Bose–Hubbard model on the zincblende lattice at filling 1

Each site of the infinite zincblende lattice (the diamond net, with A and B sites alternating) holds any number of bosons, n = b†b. An A site (1/2 of all) has 4 neighbours, and a B site has 4 neighbours.
H = −Σ_⟨ij⟩ K_ij + Σ u_i, with K_ij = b_i†b_j + h.c. and u = 4n(n − 1), to which B sites add 4n.
Bound e, the lowest energy per site at mean density ⟨n⟩ = 1.

Bounds and percentage ranges are rounded outwards (lower ends down, upper ends up). Gaps and other percentages come from the printed numbers.

Anderson's bound writes H as a sum of overlapping cluster Hamiltonians h, each at least its lowest level. A chemical potential handles the density: replacing u by v = u − 1.2n shifts e by −1.2. Each h conserves N = Σ n, so small N can be diagonalized (levels at or near the minimum are rounded down, to certified floors). For the tail of large N, h is bounded by a sum of one-site floors, since ±K_ij ≤ n_i + n_j.
A bond, from A to B, has h = −K₁₂ + ¼v₁ + ¼v₂. On |0, 2⟩, |1, 1⟩, |2, 0⟩ it is [3.4, −√2, 0; −√2, 0.4, −√2; 0, −√2, 1.4]. For N = 0…2 the lowest levels are 0, −0.918, −0.9235. For whole n the floor is n² − 2.3n ≥ 0.7n − 2 on A and n² − 1.3n ≥ 0.7n − 1 on B, so h ≥ 0.7N − 3, which is at least −0.9 from N = 3 on. So e ≥ 1.2 + 2 × (−0.9235) ≥ −0.647.

For the star of bonds around an A site, let h be 0.62u − 2.37n at the centre, plus the mean of 0.47u − 1.46n − 2.2K over its 4 neighbours. For N = 0…9 the lowest levels are 0, −2.788, −3.526, −3.971, −4.192, −4.1984, −3.969, −3.498, −2.799, −1.876. For whole n the floor is 2.48n² − 7.05n ≥ 0.6n − 5.38 on the centre and 0.47n² − 0.915n ≥ 0.6n − 1.15 on each of 4 tips, so h ≥ 0.6N − 9.98, which is at least −3.98 from N = 10 on.
For the star of bonds around a B site, let h be 0.53u − 1.99n at the centre, plus the mean of 0.38u − 1.08n − 1.8K over its 4 neighbours. For N = 0…8 the lowest levels are 0, −0.992, −1.681, −2.201, −2.568, −2.7637, −2.755, −2.563, −2.196, and none is below −1.652 from there to N = 11. For whole n the floor is 2.12n² − 3.79n ≥ 1.2n − 2.87 on the centre and 0.38n² − 1.1n ≥ 1.2n − 3.48 on each of 4 tips, so h ≥ 1.2N − 16.79, which is at least −2.39 from N = 12 on.
The stars add up to H with u replaced by u − 3.45n, so e ≥ 3.45 + 1/2 × (−4.1984) + 1/2 × (−2.7637) ≥ −0.032.

Trial states bound e from above. The best Gutzwiller product of one-site states that was found has probabilities P(0), P(1), … ≈ 0.102, 0.613, 0.263, 0.021, 0.001, <0.001, … with |⟨b⟩| = 0.95 on A, and 0.327, 0.557, 0.110, 0.006, <0.001, … with |⟨b⟩| = 0.82 on B. From its unrounded amplitudes, on-site energy 3.42344 and hopping −3.14037 give e ≤ 0.284. Products of clusters of 2 sites, holding 1/4 of the bonds, give 0.261. Those of 4 sites, holding 3/8 of the bonds, give 0.249.

In the table, a cluster's bonds first have equal weights within a class, each with its share of its ends. Then each u, n and bond gets its own weight. The chemical potential is optimized for every entry. Sectors up to the listed N are certified one by one, on symmetric states, which hold the lowest level by Perron–Frobenius. A double star is a bond and every bond that touches it. Gaps from the reweighted bounds to 0.249 are relative to T = 3.15, the size of the hopping energy in the cluster product.
clusters | sites | N ≤ | states in the largest sector | e ≥ (equal) | e ≥ (reweighted) | gap | seconds
bonds | 2 | 24 | 25 | −0.647 | −0.647 | 28% | 0.07
stars | 5, 5 | 11 | 121 | −0.039 | −0.027 | 8.8% | 0.4
hexagons | 6 | 11 | 784 | −0.086 | −0.086 | 11% | 0.2
double stars | 8 | 17 | 23028 | 0.010 | 0.040 | 6.6% | 11

Once averaged over the lattice's symmetries, a state has the same ⟨n⟩, ⟨u⟩ and ⟨K⟩ throughout each class, and reweighting exploits that. The optimum of the equally weighted double stars has these uncertified averages:
part | averages | its best share of the class's u or K
α: 1 B site of degree 4 | ⟨n⟩ = 0.80, ⟨u⟩ = 4.14 | 0.70
β: 1 A site of degree 4 | ⟨n⟩ = 1.20, ⟨u⟩ = 2.54 | 0.71
γ: 3 B sites of degree 1 | ⟨n⟩ = 0.81, ⟨u⟩ = 4.06 | 0.30
δ: 3 A sites of degree 1 | ⟨n⟩ = 1.19, ⟨u⟩ = 2.27 | 0.29
1 bond α–β | ⟨K⟩ = 1.51 | 0.29
3 bonds β–γ | ⟨K⟩ = 1.66 | 0.36
3 bonds α–δ | ⟨K⟩ = 1.63 | 0.35
After reweighting, ⟨u⟩ = 4.11 on B sites, ⟨u⟩ = 2.46 on A sites and ⟨K⟩ = 1.62 on bonds. Leaving the weights of n, of u or of the bonds unoptimized gives 0.032, 0.021 or 0.017. With all weights free, also making equivalent sites agree on every P(n) up to n = 4 adds nothing visible. At the reweighted optimum (0.040) the 8-site cluster has N = 8. Thus 0.040 ≤ e ≤ 0.249, and the Gutzwiller bound is too high by 1.1% to 7.8% of T.

With the hopping scaled by s, using reweighted stars:
s | e ≥ | Gutzwiller e ≤ | its largest |⟨b⟩|
1/4 | 1.891 | 2.000 | 0
1/2 | 1.456 | 1.666 | 0.78
3/4 | 0.767 | 1.032 | 0.90
5/4 | −0.874 | −0.528 | 0.98
3/2 | −1.756 | −1.381 | 1.00
2 | −3.583 | −3.165 | 1.02
As e is concave in s, the true hopping energy at s = 1 is at least (−3.583 − 0.249)/1 = −3.832 and at most (0.249 − 1.456)/0.5 = −2.414.